Six protons and seven neutrons in the 0f7/2 shell with a hexadecapole force: bounds on the lowest T = 1/2 level

Six protons and seven neutrons occupy one j = 7/2 orbit, a finite basis of 16 states. In MeV,
H = −n₀ − 0.37 n₁ + 0.33 n₂ + 0.44 n₃ − 0.11 n₄ − 0.45 n₅ + 0.33 n₆ − 0.07 n₇,
where n_J counts the pairs of angular momentum J = 0, …, 7 (isospin 1 for even J, 0 for odd). The pair energies are those of a pure hexadecapole–hexadecapole attraction, rounded. Bound E, the lowest of the 16 levels with isospin T = 1/2 and any total spin I.

After allowing for any numerical error, bounds are rounded outwards (lower ones down, upper ones up). Gaps and percentages come from the printed numbers.

⟨H⟩ depends only on the mean n_J ≥ 0, so minimizing it under any conditions that every state obeys bounds E from below. There are 13·12/2 = 78 pairs, so E ≥ 78·(−1) = −78. Written as a sum over pairs, T² fixes Y = n₀ + n₂ + n₄ + n₆ at T(T + 1)/2 + 3·13·11/8 = 54. These sum rules give −64.80, at n₀ = 54 and n₅ = 24.

The square of the rank-k multipole operator (k = 1, …, 7) can't be negative. Recoupled into pairs, it is G_k = 13 + 2 Σ R_k(J) n_J ≥ 0, with R_k(J) = −8(−1)^J{7/2 7/2 J; 7/2 7/2 k} (a 6j symbol). The isovector one (k ≥ 1) is G′_k = 39 + 2 (Σ_(J even) − 3 Σ_(J odd)) R_k(J) n_J ≥ 0. The three holes form pairs too. In a channel of w = 2J + 1 (singlet) or 3(2J + 1) (triplet) states, reordering the operators counts h_J = n_J + w(1 − 2·13/16) ≥ 0 of them, so n₀ ≥ 15/8, n₁ ≥ 15/8, n₂ ≥ 75/8, n₃ ≥ 35/8, n₄ ≥ 135/8, n₅ ≥ 55/8, n₆ ≥ 195/8 and n₇ ≥ 75/8. The SO(5) quasi-spin Casimir gives n₀ = [(13 − v)(9 − v)/4 + t(t + 1) − 3/4]/8 at seniority v and reduced isospin t. State counting allows (v, t) = (1, 1/2) and (3, 1/2), with n₀ = 3 and 15/8, so n₀ ≤ 3.

Of these 23 inequalities the minimum violates 15. Each step imposes the violated one that raises the bound most. Only the closest runners-up are named, and bounds come from the unrounded minima.
1. Imposing n₀ ≤ 3 gives E ≥ −19.41, at n₀ = 3, n₄ = 51 and n₅ = 24. In its place, G₁ (which was −97) would give −26.92, G′₇ (which was −71) would give −30.64 and G₅ (which was −78) would give −30.94.
2. Imposing n₆ ≥ 195/8 gives E ≥ −8.69, at n₀ = 3, n₄ = 213/8, n₅ = 24 and n₆ = 195/8. In its place, G₁ (which was −33) would give −11.93, G₆ (which was −9.1) would give −12.93 and G₅ (which was −21) would give −14.63.
3. G′₄ = 39 + (1386 n₀ − 1518 n₁ − 462 n₂ + 1818 n₃ + 154 n₄ − 1854 n₅ − 462 n₆ − 294 n₇)/693 is −29.5 there. Imposing G′₄ ≥ 0 gives E ≥ −3.76, at n₀ = 3, n₁ ≈ 20.28, n₃ ≈ 3.72, n₄ = 213/8 and n₆ = 195/8. In its place, n₂ ≥ 75/8 would give −4.56.
4. Imposing n₂ ≥ 75/8 gives E ≥ 1.77, at n₀ = 3, n₁ ≈ 18.55, n₂ = 75/8, n₃ ≈ 5.45, n₄ = 69/4 and n₆ = 195/8. In its place, G₅ (which was −25) would give −0.63.
5. G₁ = 13 − (126 n₀ + 118 n₁ + 102 n₂ + 78 n₃ + 46 n₄ + 6 n₅ − 42 n₆ − 98 n₇)/63 is −46.0 there. Imposing G₁ ≥ 0 gives E ≥ 1.81, at n₀ = 3, n₂ = 75/8, n₃ ≈ 4.17, n₄ = 69/4, n₅ = 923/72, n₆ = 195/8 and n₇ = 617/88. In its place, n₇ ≥ 75/8 would give 1.80.
6. Imposing n₃ ≥ 35/8 gives E ≥ 2.05, at n₀ = 3, n₂ = 75/8, n₃ = 35/8, n₄ = 69/4, n₅ ≈ 12.47, n₆ = 195/8 and n₇ = 93/13. In its place, n₇ ≥ 75/8 would give 1.81.
7. Imposing n₁ ≥ 15/8 gives E ≥ 2.96, at n₀ = 3, n₁ = 15/8, n₂ = 75/8, n₃ = 35/8, n₄ = 69/4, n₅ = 223/26, n₆ = 195/8 and n₇ = 477/52. In its place, n₇ ≥ 75/8 would give 2.89.
8. Imposing n₇ ≥ 75/8 gives E ≥ 3.04, at n₀ = 3, n₁ = 15/8, n₂ = 75/8, n₃ = 35/8, n₄ = 69/4, n₅ = 67/8, n₆ = 195/8 and n₇ = 75/8.
Now all 23 hold, and G′₄ and G₁ are no longer tight. The linear program's multipliers give a certificate, in which no term after the first is negative in this sector. Using Σ n_J = 78,
H = 3.04625 + 0.89 (3 − n₀) + 0.44 h₆ + 0.44 h₂ + 0.89 h₃ + 0.08 h₁ + 0.38 h₇ + 0.34 (Y − 54) ≥ 3.04625.
Leaving out one group at a time, the linear program falls to 0.57 without the hole pairs and to 2.74 without seniority, and can spare the G′_k, the even-rank G_k or the odd-rank G_k.

Trial states in this sector bound E from above. The one of seniority 1, with n_J ≈ 3.00, 2.00, 9.44, 4.67, 17.00, 7.33, 24.56, 10.00, gives E ≤ 3.67. The best T = 1/2 vector in 22 determinants (20 ms), with n_J ≈ 2.84, 2.02, 9.38, 4.41, 17.36, 7.78, 24.42, 9.79, gives E ≤ 3.42. The best vector's excess of 0.38 MeV over 3.04 comes from the certificate's terms (multiplier times value in the unrounded state), led by 0.38·0.420 for h₇ (42%), 0.89·0.160 for (3 − n₀) (37%), 0.89·0.0342 for h₃ (8%), 0.44·0.0493 for h₆ (6%) and 0.08·0.145 for h₁ (3%). The other 4% is rounding and smaller terms.

For O of the form a†a†a† (T1) or a†a†a (T2), the three-body terms of O†O + OO† ≥ 0 cancel, which leaves 37 matrix conditions on the n_J, of size ≤ 8. Step 8 satisfies them all, so they gain nothing.
conditions | E ≥ | gap | time
sum rules | −64.80 | 4518% | <1 ms
linear program | 3.04 | 25% | 3 ms
+ T1 | 3.04 | 25% | 30 ms
+ T2 | 3.04 | 25% | 70 ms
Gaps to the upper bound are shares of the 1.51 MeV of binding below 4.93, the mean energy of all T = 1/2 states. So 3.04 ≤ E ≤ 3.42 MeV.

For 13 nucleons, each isospin has its own value of Y, and so its own two lower bounds and upper bound:
T | levels | linear program | + T1, T2 | E ≤
1/2 | 16 | 3.04 | 3.04 | 3.42
3/2 | 6 | 4.07 | 4.17 | 4.56
This proves that T = 1/2 lies lowest, by at least 0.75 MeV.